A sum of squares for a Heisenberg magnet on a graph of eight sites and nine bonds

Site i has spin sᵢ and spin vector Sᵢ (ħ = 1). Enclose the lowest eigenvalue E₀ of
  (a) H = S₁·S₂ + S₂·S₃ + S₂·S₄ + 2S₃·S₅ + S₄·S₅ + S₄·S₆ + 2S₅·S₇ + S₆·S₇ + S₆·S₈, with all spins 1/2
  (b) H = 4S₁·S₂ + 3S₂·S₃ + S₂·S₄ + 4S₃·S₅ + 3S₄·S₅ + S₄·S₆ + 4S₅·S₇ + 3S₆·S₇ + 4S₆·S₈, with all spins 1/2

Bounds are rounded outwards (lower ones down, upper ones up). Percentages come from the rounded numbers as printed.

(a) The aim is to write the energy as a constant plus squares A†A, whose means cannot be negative. Write [i j] for 4Sᵢ·Sⱼ. For spins ½, [i j]² = 3 − 2[i j] and [i j][j k] + [j k][i j] = 2[i k]. H is unchanged by the site permutation (1 8)(2 6)(3 7). Average the ground state over the group that this generates, and write ≃ between operators that then have equal means. Let K = 4H ≃ 2[1 2] + 2[2 3] + 2[2 4] + 4[3 5] + [4 5], and take
  A₁ = 9 + 2[3 5] + [4 5] + 2[5 7]
    A₁² = 108 + 28[3 5] + 16[4 5] + 28[5 7] + 4[3 4] + 8[3 7] + 4[4 7] ≃ 108 + 56[3 5] + 16[4 5] + 8[3 4] + 8[3 7]
  A₂ = 5 + [1 2] + [2 3] + [2 4]
    A₂² = 34 + 8[1 2] + 8[2 3] + 8[2 4] + 2[1 3] + 2[1 4] + 2[3 4]
  A₃ = 3[3 7] − 2[4 7] + [5 7]
    A₃² = 42 − 18[3 7] − 12[3 4] + 6[3 5] − 8[4 7] − 4[4 5] − 2[5 7] ≃ 42 − 18[3 7] − 20[3 4] + 4[3 5] − 4[4 5]
Let W = 5A₁² + 18A₂² + 2A₃², and compare it with the energy term by term:
operator | coefficient in W | in 72K
[1 2] | 18·8 = 144 | 144
[2 3] | 18·8 = 144 | 144
[2 4] | 18·8 = 144 | 144
[3 5] | 5·56 + 2·4 = 288 | 288
[4 5] | 5·16 + 2·(−4) = 72 | 72
[3 4] | 5·8 + 18·2 + 2·(−20) = 36 | 0
[3 7] | 5·8 + 2·(−18) = 4 | 0
[1 3] | 18·2 = 36 | 0
[1 4] | 18·2 = 36 | 0
1 | 5·108 + 18·34 + 2·42 = 1236 | 0
So 72K ≃ W − 1236 − 36[3 4] − 4[3 7] − 36[1 3] − 36[1 4]. As ⟨W⟩ ≥ 0 and each bracket is −3 or 1, 4E₀ ≥ (−1236 − 36 − 4 − 36 − 36)/72 = −337/18 ≥ −18.7223.

For an upper bound, take the state with
  S₃ + S₇ (spin 1) and S₅ coupled to spin 1/2 up, with scalar product −1 and ⟨S₃ᶻ⟩ = ⟨S₇ᶻ⟩ = 1/3, ⟨S₅ᶻ⟩ = −1/6
  S₄ + S₈ (spin 1) and S₆ coupled to spin 1/2 up, with scalar product −1 and ⟨S₄ᶻ⟩ = ⟨S₈ᶻ⟩ = 1/3, ⟨S₆ᶻ⟩ = −1/6
  the singlet S₁·S₂ = −3/4
In a group of sites at its largest spin p, Sᵢ acts as sᵢ/p times the group's spin, and an inner bond gives sᵢsⱼ. The moments follow from a rule: if spins p and q are coupled to total spin S with Sᶻ = S, the first has the mean z component [S(S+1) + p(p+1) − q(q+1)]/(2S + 2). A bond between separate factors of the state gives ⟨Sᵢᶻ⟩⟨Sⱼᶻ⟩. This gives ⟨H⟩ = −3/4 + 2·(−1/2) + (1/3)·(−1/6) − 1/2 + 2·(−1/2) + (−1/6)·(1/3) − 1/2 = −139/36 ≤ −3.8611.

Hence −4.6806 ≤ E₀ ≤ −3.8611, a gap of 21% of the trial energy's depth below the spectrum's mean (at 0). Numerically (uncertified) E₀ ≈ −4.4905, so the upper bound has 77% of the slack.

(b) Average as before. Let K = 4H ≃ 8[1 2] + 6[2 3] + 2[2 4] + 8[3 5] + 3[4 5], and take
  A₁ = 10 + [4 6] + 2[6 7] + 3[6 8]
    A₁² = 142 + 18[4 6] + 32[6 7] + 42[6 8] + 4[4 7] + 6[4 8] + 12[7 8] ≃ 142 + 18[2 4] + 32[2 3] + 42[1 2] + 4[3 4] + 6[1 4] + 12[1 3]
  A₂ = 3 − 2[4 6] − 3[4 7] − 2[4 8]
    A₂² = 60 − 20[4 6] − 36[4 7] − 20[4 8] + 12[6 7] + 8[6 8] + 12[7 8] ≃ 60 − 20[2 4] − 36[3 4] − 20[1 4] + 12[2 3] + 8[1 2] + 12[1 3]
  A₃ = [1 2] + 5[1 3] + 2[2 3]
    A₃² = 90 + 18[1 2] + 2[2 3] − 46[1 3]
  A₄ = 7 + 2[3 5] + [4 5] + [5 7]
    A₄² = 67 + 20[3 5] + 12[4 5] + 12[5 7] + 4[3 4] + 4[3 7] + 2[4 7] ≃ 67 + 32[3 5] + 12[4 5] + 6[3 4] + 4[3 7]
Let W = 10A₁² + 3A₂² + 2A₃² + 15A₄²:
operator | in W | in 60K
[1 2] | 10·42 + 3·8 + 2·18 = 480 | 480
[2 3] | 10·32 + 3·12 + 2·2 = 360 | 360
[2 4] | 10·18 + 3·(−20) = 120 | 120
[3 5] | 15·32 = 480 | 480
[4 5] | 15·12 = 180 | 180
[3 4] | 10·4 + 3·(−36) + 15·6 = 22 | 0
[1 4] | 10·6 + 3·(−20) = 0 | 0
[1 3] | 10·12 + 3·12 + 2·(−46) = 64 | 0
[3 7] | 15·4 = 60 | 0
1 | 10·142 + 3·60 + 2·90 + 15·67 = 2785 | 0
So 60K ≃ W − 2785 − 22[3 4] − 64[1 3] − 60[3 7]. Thus 4E₀ ≥ (−2785 − 22 − 64 − 60)/60 = −48.85.

For an upper bound, take the state with
  S₃ + S₄ + S₇ (spin 3/2) and S₅ coupled to spin 1 up, with scalar product −5/4 and ⟨S₃ᶻ⟩ = ⟨S₄ᶻ⟩ = ⟨S₇ᶻ⟩ = 5/12, ⟨S₅ᶻ⟩ = −1/4
  the singlets S₁·S₂ = S₆·S₈ = −3/4
This gives ⟨H⟩ = 4·(−3/4) + 4·(−5/12) + 3·(−5/12) + 4·(−5/12) + 4·(−3/4) = −127/12 ≤ −10.5833.

Hence −12.2125 ≤ E₀ ≤ −10.5833, a gap of 15% of the trial energy's depth below the spectrum's mean (at 0). Numerically E₀ ≈ −11.6812, so the upper bound has 67% of the slack.